Is there a bond in the 1sσ state of LiHe⁴⁺?

An electron in ℝ³ has H = −½Δ − 3/r_A − 2/r_B in atomic units, with A and B fixed R apart. In ξ = (r_A+r_B)/R and η = (r_B−r_A)/R, the level that becomes 1s in the united atom, 1sσ, has axial angular momentum m = 0, no node in ξ and no node in η. With its energy E(R), does W = E + 6/R have a well, or dip under its limit at infinite R?

Bounds are rounded outwards (lower ones down, upper ones up), with R²E rounded down and distances after "good to" up. The percentage and the limit on t come from the printed numbers, and are rounded down.

At large R, 1sσ becomes A's n = 1 parabolic state with n₁ = 0, n₂ = 0, at −9/2. There W ≈ −9/2 + 4/R (uncertified), which repels at long range through the charges 2 and 2 of the fragments.

With E = −2p²/R², 2r_Ar_B(H−E) is the sum of X = −∂(ξ²−1)∂ + p²(ξ²−1) − 5Rξ on ξ > 1 and Y = −∂(1−η²)∂ + p²(1−η²) − Rη on |η| < 1. X's lowest eigenvalue α and Y's lowest β grow with p and cancel at the level, so 1sσ lies above a trial energy exactly when α + β > 0 there. On Laguerre and Legendre series, X and Y are diagonal plus a sum of squares. Dropping the squares beyond a cut gives exact floors under α and β, and zeroing the coefficients beyond it gives ceilings. At R = 10, cuts at N Laguerre and L Legendre terms give:
N | L | W ≥ | W ≤ | above −9/2?
2 | 4 | −13.305 | −2.315 | undecided
2 | 6 | −8.958 | −3.351 | undecided
2 | 8 | −5.367 | −3.901 | undecided
2 | 10 | −4.255 | −4.070 | yes
2 | 12 | −4.114 | −4.097 | yes
2 | 14 | −4.101 | −4.099 | yes

By the virial theorem the product RE falls as R grows, with slope −⟨−½Δ⟩. So a floor under E at R keeps W ≥ −9/2 inwards as far as (RE + 6)/(−9/2). From R = 10:
E(10) ≥ −4.71, so RW ≥ 10×(−4.71) + 6 = −41.1, good to 9.14.
E(9.14) ≥ −4.72, so RW ≥ 9.14×(−4.72) + 6 = −37.1408, good to 8.26.
E(8.26) ≥ −4.75, so RW ≥ 8.26×(−4.75) + 6 = −33.235, good to 7.39.
E(7.39) ≥ −4.78, so RW ≥ 7.39×(−4.78) + 6 = −29.3242, good to 6.52.
E(6.52) ≥ −4.81, so RW ≥ 6.52×(−4.81) + 6 = −25.3612, good to 5.64.
E(5.64) ≥ −4.86, so RW ≥ 5.64×(−4.86) + 6 = −21.4104, good to 4.76.
E(4.76) ≥ −4.93, so RW ≥ 4.76×(−4.93) + 6 = −17.4668, good to 3.89.
E(3.89) ≥ −5.02, so RW ≥ 3.89×(−5.02) + 6 = −13.5278, good to 3.01.
E(3.01) ≥ −5.17, so RW ≥ 3.01×(−5.17) + 6 = −9.5617, good to 2.13.
E(2.13) ≥ −5.45, so RW ≥ 2.13×(−5.45) + 6 = −5.6085, good to 1.25.
E(1.25) ≥ −6.18, so RW ≥ 1.25×(−6.18) + 6 = −1.725, good to 0.39.
E(0.39) ≥ −9.3, so RW ≥ 0.39×(−9.3) + 6 = 2.373, which isn't negative.
These 12 steps (80 ms) prove W ≥ −9/2 for all R ≤ 10. They exclude neither a well above −9/2 nor one beyond 10. The 4/R alone would allow steps of 4/(9/2) ≈ 0.889; the first is 0.86, and the shortest but the last 0.86.

As the lowest level of its symmetry, 1sσ also has a concave R²E, since in lengths scaled by R it is the minimum of expectation values that are linear in R. So its chords are floors, and 5 of them (with coefficients shown rounded) do the same work:
0 to 0.5: R²E from 0 to −2.144, so W ≥ 1.712/R ≥ 3.4240
0.5 to 1: R²E from −2.144 to −6.66, so W ≥ 2.372/R² − 3.032/R ≥ −0.6600
1 to 2: R²E from −6.66 to −22.04, so W ≥ 8.72/R² − 9.38/R ≥ −2.5225
2 to 5: R²E from −22.04 to −122.51, so W ≥ 44.94/R² − 27.49/R ≥ −4.2040
5 to 10: R²E from −122.51 to −470.01, so W ≥ 224.99/R² − 63.5/R ≥ −4.4805

At R = 10, E ≤ −4.7000 lies at least 0.2 under −9/2, which is at least 33.3% of the repulsion 6/10. Multiplying both charges by t and dividing R by t multiplies E by t² and the repulsion by t³, so 1sσ would dip under its limit for t < 0.333.